Quantum Max Cut on a 3-regular graph with 12 vertices and 18 edges

On 12 qubits, hᵢⱼ = (1 − SWAPᵢⱼ)/2 projects on a singlet. Bound the top eigenvalue λ of Σ hᵢⱼ over the 18 edges 1–2, 1–6, 1–7, 2–3, 2–4, 3–4, 3–5, 4–5, 5–6, 6–7, 7–8, 8–9, 8–11, 9–10, 9–12, 10–11, 10–12, 11–12.

Bounds are rounded outwards (lower ones down, upper ones up). Percentages come from the printed bounds, and the share of λ that the matching achieves is rounded down.

Any state's score bounds λ from below. A maximum cut, {1,3,4,6,8,10,12} | {2,5,7,9,11}, misses 1–6, 3–4, 10–12, and scores 15/2 as a product state. Singlets on the matching 1–6, 2–4, 3–5, 7–8, 9–12, 10–11 leave 1/4 on the other edges, and score 6 + 12/4 = 9.

From above, a star of d edges has Σh ≤ (d+1)/2, so the positive parts of 2⟨h⟩ − 1 form a fractional matching. Its dual, yᵢ + yⱼ ≥ 1 with y = 1/2 on every vertex, gives λ ≤ (18 + 6)/2 = 12.

Squares of Hermitian operators are nonnegative, and expand by h² = h and {hᵢⱼ, hᵢₖ} = (hᵢⱼ + hᵢₖ − hⱼₖ)/2. Images are under the 16 symmetries generated by (3 4), (10 12), (9 11) and (1 6)(2 5).
  (7 − 5h₁,₂ − 3(h₂,₃ + h₂,₄))² = 49 − 30h₁,₂ − 21(h₂,₃ + h₂,₄) − 7.5(h₁,₃ + h₁,₄) − 4.5h₃,₄, weight 10, 2 images
  (3 − 2h₇,₈ − (h₈,₉ + h₈,₁₁))² = 9 − 6h₇,₈ − 3.5(h₈,₉ + h₈,₁₁) − (h₇,₉ + h₇,₁₁) − 0.5h₉,₁₁, weight 53
  (10 − 3h₈,₉ − 6(h₉,₁₀ + h₉,₁₂))² = 100 − 33h₈,₉ − 57(h₉,₁₀ + h₉,₁₂) − 9(h₈,₁₀ + h₈,₁₂) − 18h₁₀,₁₂, weight 4, 2 images
  (3 − 2(h₁,₆ + h₁,₇ + h₆,₇))² = 9 − 6(h₁,₆ + h₁,₇ + h₆,₇), weight 53
  (3 − 2(h₂,₃ + h₂,₄ + h₃,₄))² = 9 − 6(h₂,₃ + h₂,₄ + h₃,₄), weight 18, 2 images
  (3 − 2(h₉,₁₀ + h₉,₁₂ + h₁₀,₁₂))² = 9 − 6(h₉,₁₀ + h₉,₁₂ + h₁₀,₁₂), weight 15, 2 images
The weighted sum is ≥ 0, with constant 2×10×49 + 53×9 + 2×4×100 + 53×9 + 2×18×9 + 2×15×9 = 3328. Dropping non-edges, each coefficient of −h should reach 318:
  1–2, 5–6: 10×30 = 300, short by 18 each
  1–6: 53×6 = 318
  1–7, 6–7: 53×6 = 318
  2–3, 2–4, 3–5, 4–5: 10×21 + 18×6 = 318
  3–4: 2×10×4.5 + 2×18×6 = 306, short by 12
  7–8: 53×6 = 318
  8–9, 8–11: 53×3.5 + 4×33 = 317.5, short by 0.5 each
  9–10, 9–12, 10–11, 11–12: 4×57 + 15×6 = 318
  10–12: 2×4×18 + 2×15×6 = 324
Since h ≤ 1, λ ≤ (3328 + 49)/318 < 10.6195.

Diagonalization certifies 9.86612 ≤ λ ≤ 9.86613. Measured from the lower end, the stars are 22% off and these squares 7.6%. At level k of a hierarchy, a semidefinite program finds the best sum of squares of degree-k polynomials in Paulis or swaps:
  Pauli level 1 (27 moments): λ ≤ 13.5392, 37% off
  swap level 1 (349 moments): λ ≤ 10.1269, 2.6% off
  Pauli level 2 (349 moments, 0.2 s): λ ≤ 9.9312, 0.66% off
  swap level 1 plus products of two edges (930 moments, 1 s): λ ≤ 9.86613, <0.001% off

Uncertified ⟨h⟩ at swap level 1 (in brackets, the top eigenstate), for one edge of each symmetry class: 0.72 (0.33) on 1–2, 0.46 (0.97) on 1–6, 0.50 (0.25) on 1–7, 0.54 (0.74) on 2–3, 0.37 (0.00) on 3–4, 0.74 (0.86) on 7–8, 0.58 (0.53) on 8–9, 0.69 (0.72) on 9–10, 0.03 (0.00) on 10–12. The relaxation puts 4.041 on the 10 pairs within {8…12}, where a total spin ≥ 1/2 allows (5 − 1)(5 + 3)/8 = 4. That constraint alone gives 10.1052, closing 8% of the gap.

Total spin 6 scores 0. For each lower total spin S, the top eigenvalue, and its bound from swap level 1 with ⟨hS²⟩ = S(S+1)⟨h⟩ imposed:
  S = 5, irrep [11,1], dimension 12 − 1 = 11: 2.679; bound 2.812
  S = 4, irrep [10,2], dimension 66 − 12 = 54: 5.104; bound 5.442
  S = 3, irrep [9,3], dimension 220 − 66 = 154: 7.142; bound 7.532
  S = 2, irrep [8,4], dimension 495 − 220 = 275: 8.703; bound 9.045
  S = 1, irrep [7,5], dimension 792 − 495 = 297: 9.803; bound 9.997
  S = 0, irrep [6,6], dimension 924 − 792 = 132: 9.866; bound 10.087
Only S = 0 and 1 have bounds reaching λ.

By the printed squares alone, the matching achieves 9/10.6195 ≥ 84.7% of λ.